Barta's bound for the Heisenberg model on a 9-site fragment of the body-centred cubic lattice

For 9 spins 1/2, H = Σ Sᵢ·Sⱼ over 12 bonds: 1–2, 1–3, 2–4, 2–5, 3–4, 3–5, 5–7, 5–8, 6–7, 6–8, 7–9, 8–9. Bound the lowest energy E with total Sᶻ = 1/2, and the step from E to the lowest energy with Sᶻ = 3/2.

Bounds are rounded outwards (lower ones down, upper ones up) unless marked “about”. Errors and the step's range come from the printed bounds.

Rotating the sublattice {2,3,7,8} by π about z (Marshall) makes every exchange element −1/2, so E ≥ min Hψ/ψ for any ψ > 0 on the 126 configurations with 4 spins down. By Lieb–Mattis the ground state has spin (5 − 4)/2 = 1/2, so E is its energy. If a counts antiparallel bonds, ψ = 1 has Hψ/ψ = 3 − a. As a is at most 12 and averages 12×2×4×5/(9×8) = 20/3, −9 ≤ E ≤ −3.666.

Take ψ = tᵃ with t = 1.31. Exchanging an antiparallel bond's spins adds −½t^(the change in a) to the diagonal energy. The worst configuration at each a:
a | configurations | down spins of the worst | Hψ/ψ
12 | 1 | {2,3,7,8} | −3 − ½(8t⁻³ + 4t⁻⁵) ≥ −5.298
10 | 6 | {1,4,7,8} | −2 − ½(6t⁻¹ + 4t⁻³) ≥ −5.180
9 | 12 | {2,3,6,7} | −1.5 − ½(t³ + t + t⁻¹ + 6t⁻³) ≥ −4.996
8 | 5 | {2,3,5,6} | −1 − ½(2t + 6t⁻¹) ≥ −4.601
7 | 36 | {2,3,5,7} | −0.5 − ½(t⁵ + 2t + 4t⁻¹) ≥ −5.266
6 | 48 | {1,2,5,7} | −½(2t³ + 4t) ≥ −4.869
5 | 12 | {1,2,4,6} | 0.5 − ½(t⁵ + 4t) ≥ −4.049
4 | 4 | {1,2,3,5} | 1 − ½(2t³ + 2t) ≥ −2.559
2 | 2 | {1,2,3,4} | 2 − ½(2t³) ≥ −0.249
So E ≥ −5.298. Raising t worsens the row a = 7, and lowering it a = 12. Numerically, those values of a hold 14% and 26% of the true state's weight.

For comparison, H is the sum of the stars of 3 bonds around {2,3,7,8}, with the minima −(3 + 2)/4, so E ≥ −4×1.25 = −5.

The eigenvector certifies −4.82872 ≤ E ≤ −4.82871. Barta's and Rayleigh's bounds, each optimized, with parameters counted after symmetry and errors relative to that upper end:
  tᵃ (1 parameter): −5.284 (9.4%) and −4.618 (4.4%)
  a factor per bond and site (4 parameters): −4.968 (2.9%) and −4.703 (2.6%)
  + pairs at distance 2 (7 parameters): −4.892 (1.3%) and −4.8245 (0.087%)
  + all pairs (7 parameters): −4.892 (1.3%) and −4.8245 (0.087%)
Rayleigh's best t is about 1.409, and at its unrounded value Barta's bound is about −6.1.

With 3 spins down, such functions give [−3.807, −3.7538]. So by them alone the step lies between −3.807 + 4.8245 = 1.0175 and −3.7538 + 4.892 = 1.1382. That sector's eigenvector certifies [−3.75544, −3.75543], and the two eigenvectors narrow the difference to [1.07327, 1.07329].